Freezing one spin at a time: a lower bound for an 11-site piece of the triangular lattice in the Hubbard model

The sites, with one orbital each, lie on a triangular grid:

   1   2   3   4
 5   6       7   8
           9
    10  11

The 14 nearest-neighbour bonds are 1–2–3–4, 5–6, 7–8, 10–11, 1–5, 1–6, 2–6, 3–7, 4–7, 4–8, 7–9 and 9–11. The Hamiltonian is H = −t Σ hᵢⱼ + U Σ nᵢ↑nᵢ↓, where hᵢⱼ = Σσ (c†ᵢσ cⱼσ + h.c.) hops along a bond. Here t = 1 and U = 4, so energies are in units of t.

We bound E₀, the lowest energy of this finite lattice model with six electrons, from below using only 11×11 matrices.

Bounds are rounded outwards (lower ones down, upper ones up), unless marked “about”. Gaps and percentages come from the printed numbers.

The one-electron levels are −2.882, −2.488, −1.421, −0.543, −0.185, 0.422, 1 (twice), 1.298, 1.710 and 2.090, so six free electrons close a shell below a gap of 0.878. Minimizing the one-body part and the interaction separately gives about −13.58. From above, the best determinant found, which breaks spin symmetry with |n↑ − n↓| up to 0.61, gives −10.334 and a Lanczos vector of spin 0 over 27,225 determinants gives E₀ ≤ −11.328, a correlation energy of 0.994.

Every multiplet has a state with three electrons of each spin. Write H = H↑ + H↓, where H↑ has the up spins' one-body terms and half of the interaction. The down electrons don't move in H↑ (a Falicov–Kimball model), so its minimum is found by freezing them on three sites, raising those by 2, and filling the lowest three levels. H↓ has the same minimum. There are 165 patterns, in 129 symmetry classes, and all were bounded in interval arithmetic in <0.01 s. These are the lowest eight and the highest two. A bond is cut if just one of its ends holds a frozen electron.

frozen on | equivalent patterns | bonds cut | moving electrons there | energy ≥
{5, 8, 10} | 1 | 5 | 0.18 | −6.1282
{2, 8, 10} | 1 | 6 | 0.20 | −6.0725
{3, 5, 10} | 1 | 6 | 0.20 | −6.0682
{5, 8, 9} | 1 | 6 | 0.21 | −6.0304
{2, 3, 10} | 1 | 5 | 0.21 | −6.0273
{3, 5, 8} | 1 | 7 | 0.27 | −5.9957
{3, 8, 10} | 1 | 6 | 0.26 | −5.9878
{3, 5, 9} | 1 | 7 | 0.23 | −5.9785
{1, 6, 11} | 1 | 6 | 0.50 | −5.2605
{4, 7, 11} | 1 | 7 | 0.53 | −5.2069

With {5, 8, 10} frozen, the filled levels are −2.721, −2.227 and −1.180, and the next is −0.038. Before rounding, the filled levels add up to the table's first energy, so E₀ ≥ 2×(−6.1282) = −12.2564. That closes 59% of the distance from −13.58 to the upper bound and leaves 93% of the correlation energy.

Nothing yet makes the frozen and the moving electrons share one density, as the two spins do at Sᶻ = 0 in any multiplet. Adding Σ wᵢ(nᵢ↑ − nᵢ↓) to H↑ and subtracting it from H↓ leaves H unchanged, and keeps the halves mirror images. A moving electron now pays wᵢ and a frozen one −wᵢ. The table gives mean densities per spin and site for the pattern above, each rounded on its own, and tuned values of w, with w₁ = 0.

equivalent sites | frozen | moving | trial state | w
1, 6 | 0 | 0.33 | 0.28 | 0
2 | 0 | 0.28 | 0.23 | −0.11
3 | 0 | 0.29 | 0.23 | −0.12
4 | 0 | 0.33 | 0.28 | −0.03
5 | 1 | 0.07 | 0.21 | −0.16
7 | 0 | 0.35 | 0.30 | 0.04
8 | 1 | 0.07 | 0.20 | −0.17
9 | 0 | 0.43 | 0.33 | −0.15
10 | 1 | 0.05 | 0.30 | −0.28
11 | 0 | 0.48 | 0.36 | 0.1

lowest patterns now | bonds cut | filled levels' sum ≥ | Σw over the pattern | energy ≥
{2, 3, 11} | 6 | −5.8736 | −0.13 | −5.7436
{9, 10, 11} | 1 | −6.0727 | −0.33 | −5.7427
{1, 4, 8} | 6 | −5.9426 | −0.2 | −5.7426
{1, 5, 8} | 5 | −6.0716 | −0.33 | −5.7416
{1, 8, 11} | 7 | −5.8110 | −0.07 | −5.7410
{1, 3, 5} | 6 | −6.0198 | −0.28 | −5.7398

So E₀ ≥ 2×(−5.7436) = −11.4872, and the gap shrinks by 83%, to 16% of the correlation energy. For other U and electron numbers N the same steps give:

U | N | a lowest pattern at w = 0 | bonds cut | E₀ ≥ | with tuned w | E₀ ≤ (determinant)
−4 | 6 | {1, 7, 11} | 9 | −19.679 | −19.199 | −17.798
0.5 | 6 | {5, 8, 10} | 5 | −13.316 | −13.174 | −13.141
2 | 6 | {5, 8, 10} | 5 | −12.732 | −12.225 | −11.839
8 | 6 | {5, 8, 10} | 5 | −11.758 | −10.823 | −8.364
16 | 6 | {9, 10, 11} | 1 | −11.576 | −10.449 | −7.205
4 | 2 | {10} | 1 | −5.764 | −5.538 | −5.425
4 | 4 | {10, 11} | 1 | −10.717 | −9.489 | −8.867
4 | 8 | {1, 4, 8, 10} | 7 | −11.584 | −11.315 | −9.500
4 | 10 | {1, 3, 6, 7, 8} | 9 | −9.787 | −9.280 | −7.141
4 | 12 | {1, 2, 4, 6, 7, 11} | 10 | −5.836 | −4.831 | −2.577